A strict-correlation bound on the ground state of two electrons hopping on 9 sites of a kagome lattice

A finite lattice model has two spin-polarized electrons, at most one per site. Along two unit vectors at 60°, the sites are A (4,0), B (2,1), C (3,1), D (4,1), E (2,2), F (0,3), G (1,3), H (2,3), J (0,4):

       A
    B C D
     E
  F G H
   J

The Coulomb pair energy 60/r is rounded to w = 60, 35, 30, 23, 20, 17, 17, 15 at squared distances r² = 1, 3, 4, 7, 9, 12, 13, 16. With n_i counting the particles on site i, the Hamiltonian is Ĥ = T + W, where W is the total repulsion and T hops with amplitude −t = −10 along the bonds AC, AD, BC, BE, CD, CE, EG, EH, FG, FJ, GH, GJ. E₀ is its lowest eigenvalue.

Bounds are rounded outwards (lower ones down, upper ones up). Gaps come from the printed numbers.

The pair energies are
   B  C  D  E  F  G  H  J
A 35 60 60 30 17 20 23 15
B    60 30 60 30 35 30 23
C       60 60 23 30 35 20
D          35 17 23 30 17
E             35 60 60 30
F                60 30 60
G                   60 60
H                      35

Upper bounds. Without hopping, the best configuration (list of occupied sites) is AJ, with repulsion 15, so E₀ ≤ 15. A trial vector from diagonalizing 36 states gives E₀ ≤ −25.090, with ⟨n⟩ = A 0.32, B 0.06, C 0.31, D 0.28, E 0.08, F 0.28, G 0.31, H 0.06, J 0.32 (rounding makes them total 2.02). Gaps are relative to the 40.090 that hopping gains.

Lower bounds. For any potential u, Ĥ = (T + Σ u_i n_i) + (W − Σ u_i n_i). The first part describes free fermions, and is at least the sum of its lowest filled levels, which are rounded down here. The second is classical, and is at least its minimum over the 36 configurations.
1. Take u = 0. The filled levels sum to −29.475 − 21.701 = −51.176. The classical minimum is 15, at AJ. So E₀ ≥ −36.176 (gap 28%).
2. Take the mean field of the trial occupations, Σ_{j≠i} w_ij ⟨n_j⟩, rounded and shifted: u = (0, 14, 12, 5, 26, 5, 12, 14, 0). The filled levels sum to −18.506 − 15.875 = −34.381. The classical minimum is 30 − 28 = 2, at BH. So E₀ ≥ −32.381 (gap 18%).
3. Maximize over u, which is Kohn–Sham theory with the strictly correlated functional, and round: u = (0, 9.5, 9, 3, 19, 3, 9, 9.5, 0). The filled levels sum to −20.971 − 17.397 = −38.368. The classical minimum is 30 − 19 = 11, at AE (tied with AG, BH, CF, CJ, DF, DG and EJ). So E₀ ≥ −27.368 (gap 5.7%).

Before u is rounded, mixtures of the free ground states and of the classical minima share one density, A 0.31, B 0.08, C 0.30, D 0.26, E 0.11, F 0.26, G 0.30, H 0.08, J 0.31 (uncertified; rounding makes them total 2.01). The determinant of the filled levels is itself a trial state, with energy at most −24.5. The gap of 2.278 has two sources: the trial vector lies 0.347 above step 3's sum of levels and 1.931 above its classical minimum. Eight of the vector's likeliest configurations are
configuration | repulsion W | Σu | W − Σu above its minimum | probability
AG | 20 | 9 | 0 | 0.106
CJ | 20 | 9 | 0 | 0.106
AJ | 15 | 0 | 4 | 0.093
CG | 30 | 18 | 1 | 0.090
CF | 23 | 12 | 0 | 0.088
DG | 23 | 12 | 0 | 0.088
AF | 17 | 3 | 3 | 0.082
DJ | 17 | 3 | 3 | 0.082

Changing the hopping, with u optimized anew and each gap relative to that hopping's gain:
t | E₀ ≥, with u = 0 | E₀ ≥, best u | E₀ ≤ | gap
1 | 9.8 | 13.100 | 13.485 | 25%
3 | −0.4 | 5.54 | 6.40 | 10%
10 | −36.2 | −27.368 | −25.090 | 5.7%
30 | −138.6 | −128.14 | −124.53 | 2.6%
100 | −496.8 | −485.76 | −481.37 | 0.88%